Quantum bond vibrations in a C₁₂H₁₀ skeleton with two five-membered rings

In a Su–Schrieffer–Heeger model without Coulomb terms, 12 π electrons in all, each of spin ½, move on 12 carbon atoms, bonded along 1–2–3–4–5–6–7–8–9–10–6, 5–12–11–7. The one-electron matrix h has −t on each of the 13 bonds, and each t is the coordinate of its own untruncated oscillator, with the potential (t − 1)²/κ and the quantum ω. In units of an unstrained bond's hopping, κ = 1 and ω = 0.2. Enclose the ground energy E, counted from the free oscillators' zero-point energy.

Bounds are rounded outwards (lower ones down, upper ones up), and both terms of a bond's energy are rounded so as to lower it. The tables' gaps come from the printed numbers.

At t = 1, det(x + h) = x(x² + x − 1)(x² − 2)(x⁷ − x⁶ − 9x⁵ + 8x⁴ + 22x³ − 18x² − 10x + 6). The occupied Hückel levels are −2.413, −1.757, −1.414, −1.111, −0.618, −0.451, which give −15.528. A Lewis structure that doubles 1–2, 3–4, 5–12, 6–10, 7–11, 8–9, at t = 2, gives E ≤ −6·3 = −18.

At any geometry the electrons' energy is at least −tr|X|, with X = h − μ, and tr|X| ≤ tr(A + XA⁻¹X)/2 for every matrix A > 0. That is quadratic in the t's, so H lies above a set of softened harmonic oscillators. For μ = 0 and a diagonal A, each atom adds −A/2. A bond gains −ct², with c the mean of 1/A on its two atoms, and its ground energy is −c/(1 − κc) + (ω/2)(√(1 − κc) − 1).
A = 2.5, as in McClelland's bound, gives E ≥ −12·1.25 − 13(0.6667 + 0.0226) = −23.9609. Better, take A = 1.9 on the one atom with one bond, 2.4 on the eight atoms with two bonds and 2.8 on the three atoms with three bonds:
one bond of type 1–2: c = 215/456, 1 − κc = 241/456, energy −0.8922 − 0.0274
five bonds of type 2–2: c = 5/12, 1 − κc = 7/12, energy −0.7143 − 0.0237
five bonds of type 2–3: c = 65/168, 1 − κc = 103/168, energy −0.6311 − 0.0217
two bonds of type 3–3: c = 5/14, 1 − κc = 9/14, energy −0.5556 − 0.0199
So E ≥ −(1·1.9 + 8·2.4 + 3·2.8)/2 − 1·0.9196 − 5·0.738 − 5·0.6528 − 2·0.5755 = −23.7746.

From above, relaxing the bonds to t = 1 + κp, with p the bond order, moves the levels to −3.72, −2.84, −2.33, −1.83, −1.12, −0.90, at an elastic cost of 5.103. From the unrounded levels, that determinant gives E ≤ −20.398, and mixing in states with one phonon and one electron–hole pair gives E ≤ −20.510 (20 ms). The unrounded levels' HOMO–LUMO gap goes from 0.451 to 1.032. The tables give upper minus lower bound relative to the upper bound's gain over Hückel, here 4.982. The choice A = |X|, with μ at the Fermi level, makes the inequality exact at one geometry. At the relaxed one its diagonal is 1.78, 2.29, 2.07, 2.16, 2.30, 2.27, 2.35, 1.97, 2.11, 2.04, 2.07, 2.10. The first two rows are worked above, and the last bound is a separate certificate with a full matrix A.
A | E ≥ | gap
a number | −23.9609 | 69%
by number of bonds | −23.7746 | 66%
|X| with every t ≈ 1.59 | no bound: the oscillators are unstable | undefined
|X| at the relaxed geometry | no bound: the oscillators are unstable | undefined
optimized (20 ms) | −21.054 | 11%

The optimized A leaves frequencies of 0.24, 0.34, 0.40, 0.43, 0.49, 0.51, 0.57, 0.65, 0.69, 0.72, 0.74, 0.77, 0.80 times ω. Against the determinant it loses 0.656, 14% of that in the potential's minimum and 86% in zero-point energy, while the phonon admixture gains 0.112. Uncertified:
bonds | Hückel p | relaxed t | mean t in the lower bound
1–2 | 0.84 | 1.92 | 1.88
2–3 | 0.52 | 1.39 | 1.41
3–4 | 0.72 | 1.82 | 1.76
4–5 | 0.55 | 1.45 | 1.49
5–6 | 0.45 | 1.66 | 1.46
5–12 | 0.54 | 1.35 | 1.50
6–7 | 0.54 | 1.48 | 1.47
6–10 | 0.56 | 1.38 | 1.55
7–8 | 0.54 | 1.74 | 1.55
7–11 | 0.50 | 1.30 | 1.47
8–9 | 0.66 | 1.44 | 1.62
9–10 | 0.64 | 1.83 | 1.62
11–12 | 0.72 | 1.88 | 1.72

one change | range of relaxed t | E ≥, relaxed A | E ≥, optimized A | E ≤ | gap
ω = 0.03 | as above | unstable | −20.541 | −20.416 | 2.6%
ω = 0.3 | as above | unstable | −21.325 | −20.558 | 15%
ω = 0.5 | as above | unstable | −21.822 | −20.642 | 23%
ω = 1 | as above | unstable | −22.910 | −20.809 | 40%
κ = 0.1 | 1.04 to 1.08 | −16.099 | −16.095 | −16.026 | 14%
κ = 0.2 | 1.09 to 1.17 | −16.667 | −16.656 | −16.523 | 13%
κ = 0.3 | 1.13 to 1.26 | −17.234 | −17.212 | −17.020 | 13%
κ = 1.2 | 1.33 to 2.12 | unstable | −22.154 | −21.549 | 10%
κ = 1.5 | 1.37 to 2.42 | unstable | −23.819 | −23.151 | 8.8%